Stretching zero-point energy of azetidine

Consider the 7 bonds to hydrogen of azetidine (SMILES C1CNC1), in one puckered conformation, leaving out all other motion: 1 is N–H (1.019 Å, a = 2.2 Å⁻¹); 2 and 3 are C–H (1.109 Å, a = 2 Å⁻¹); 4 and 5 are C–H (1.104 Å, a = 1.97 Å⁻¹); 6 is C–H (1.100 Å, a = 1.95 Å⁻¹); 7 is C–H (1.099 Å, a = 1.94 Å⁻¹). With Δrᵢ a bond's extension and aᵢ its Morse parameter, let xᵢ = aᵢΔrᵢ ∈ ℝ, pᵢ = −i∂/∂xᵢ and yᵢ = 1 − exp(−xᵢ). Wilson's kinetic matrix and B3LYP/def2-SVP force constants, rounded and without couplings under 0.4%, give symmetric matrices g and f. In cm⁻¹, H = p·gp + y·fy, with

p·gp = 86.8p₁² + 72.5(p₂² + p₃²) + 70.4(p₄² + p₅²) + 68.9p₆² + 68.2p₇² − 3.4(p₂p₄ + p₃p₅) − 3.5p₆p₇,
y·fy = 36000y₁² + 30900(y₂² + y₃²) + 33100(y₄² + y₅²) + 35200y₆² + 35700y₇² + 850(y₂y₄ + y₃y₅) + 450y₆y₇.

Bound its lowest eigenvalue E. All claims are about this model, not about experiment.

Bounds, including any figure marked "at least", are rounded outwards (lower ones down, upper ones up); within lower bounds, ε and d·η/2 are rounded up, and the bonds' energies down. The percentages below come from the printed numbers.

Uncoupled, each bond would be a Morse oscillator with energy √(gᵢᵢfᵢᵢ) − gᵢᵢ/4, in all 1746.0104 + 2·1478.6215 + 2·1508.9124 + 1540.1061 + 1543.3153 = 10804.4996. Since |2gᵢⱼpᵢpⱼ| ≤ ε(gᵢᵢpᵢ² + gⱼⱼpⱼ²) for ε = |gᵢⱼ|/√(gᵢᵢgⱼⱼ), and likewise for f, paying for the cross terms leaves the shares (1, 0.976, 0.976, 0.976, 0.976, 0.974, 0.974) of the gᵢᵢ and (1, 0.986, 0.986, 0.986, 0.986, 0.993, 0.993) of the fᵢᵢ. So E ≥ 1746.01 + 2·1450.59 + 2·1480.31 + 1514.78 + 1517.94 = 10640.53, and with one quantum in bond 2 the next level is at least 13435.59.

Completing a square with any vector field F(x) gives p·gp ≥ div F − F·g⁻¹F. Take F = N(y − η) for a matrix N with diagonal d, so that div F = Σdᵢ(1 − yᵢ), and put η = f⁻¹d/2. What remains is a quadratic form, and

E ≥ tr N − d·η/2 whenever f − Nᵀg⁻¹N ⪰ 0.

For N = diag(1767.7, 1488.5, 1488.5, 1518.3, 1518.3, 1542.1, 1545.2) that matrix has the pivots 0.423, 322, 322, 2.44, 2.44, 663, 4.38, and E ≥ 10868.6 − 124.85. The choice N = √(gf) makes the matrix vanish. Its trace is half the sum of the harmonic frequencies 2989.0, 2989.0, 3056.5, 3056.5, 3087.2, 3147.4, 3535.4, which before their rounding is at least 10930.488. It has d = (1767.71, 1496.48, 1496.48, 1526.26, 1526.26, 1557.13, 1560.17) and η = (0.0246, 0.0239, 0.0239, 0.0227, 0.0227, 0.0220, 0.0217), whose unrounded values give d·η/2 ≤ 126.239.

From above, take the product of exp(−bᵢ(1 − mᵢ)xᵢ + bᵢyᵢ), with b = (20.37, 20.64, 20.64, 21.68, 21.68, 22.6, 22.88) and means ⟨y⟩ = m = (0.0246, 0.0239, 0.0239, 0.0228, 0.0228, 0.022, 0.0217). Its energy is 5339.14 (kinetic) + 5340.03 (variances) + 126.49 (m·fm). Ritz's method multiplies it by polynomials in y. Each distance below is to the best opposite bound, 10804.261149 or 10804.261151, relative to the anharmonic correction 126.239.

method | bound | distance | time
N diagonal | ≥ 10743.75 | 48% | 30 ms
N on bonds that meet (13 entries) | ≥ 10804.249 | 0.0096% | 30 ms
N full (49 entries) | ≥ 10804.249 | 0.0096% | 7 ms
degree 0 (1 function) | ≤ 10805.7 | 1.1% | 40 ms
degree 2 (36 functions) | ≤ 10804.284 | 0.018% | 40 ms
degree 4 (330 functions) | ≤ 10804.261176 | 2.1×10⁻⁵% | 50 ms
degree 6 (1716 functions) | ≤ 10804.261151 | 1.6×10⁻⁶% | 90 ms

Temple's inequality, with the variance 0.001984 at degree 6 and the next level's bound 13435.59, gives E ≥ 10804.261149. That beats the full N. So 10804.261149 ≤ E ≤ 10804.261151 for azetidine, and the uncoupled value is too high by at least 0.23.

Forcing some entries of N to zero, and maximizing its trace again, shows what the 5 kinds of pair with the largest |NᵢⱼNⱼᵢ| are worth; the loss is the fall in the lower bound. Couplings are relative to the geometric mean of the diagonal, and the correlation of the y's is the Ritz state's.

pairs | bonds | in g | in f | correlation | loss
(6,7) | C–H, C–H | −0.026 | 0.006 | −0.016 | 29
(2,4) (3,5) | C–H, C–H | −0.024 | 0.013 | −0.018 | 31
(1,2) (1,3) | N–H, C–H | 0 | 0 | 0.000 | <0.3
(1,4) (1,5) | N–H, C–H | 0 | 0 | 0.000 | <0.3
(1,6) | N–H, C–H | 0 | 0 | 0.000 | <0.3

For other masses, recalculate the full N, and the Ritz value at degree 6 with b and m adapted to the new g. A deuteron on bond 1 makes g₁₁ = 46.35 and 10338.395 ≤ E ≤ 10338.407. A deuteron on bond 2 makes g₂₂ = 39.07 and 10414.344 ≤ E ≤ 10414.357. A deuteron on bond 4 makes g₄₄ = 37.97 and 10406.646 ≤ E ≤ 10406.658. A deuteron on bond 6 makes g₆₆ = 37.12 and 10397.722 ≤ E ≤ 10397.735. A deuteron on bond 7 makes g₇₇ = 36.75 and 10396.943 ≤ E ≤ 10396.956. In this model deuterium therefore prefers bond 1 (N–H), by at least 58 cm⁻¹.

Gaps and ratios use the printed bounds unless stated. Intermediate decimals and uncertified values are each rounded from full precision. The final lower bound is from Temple's inequality.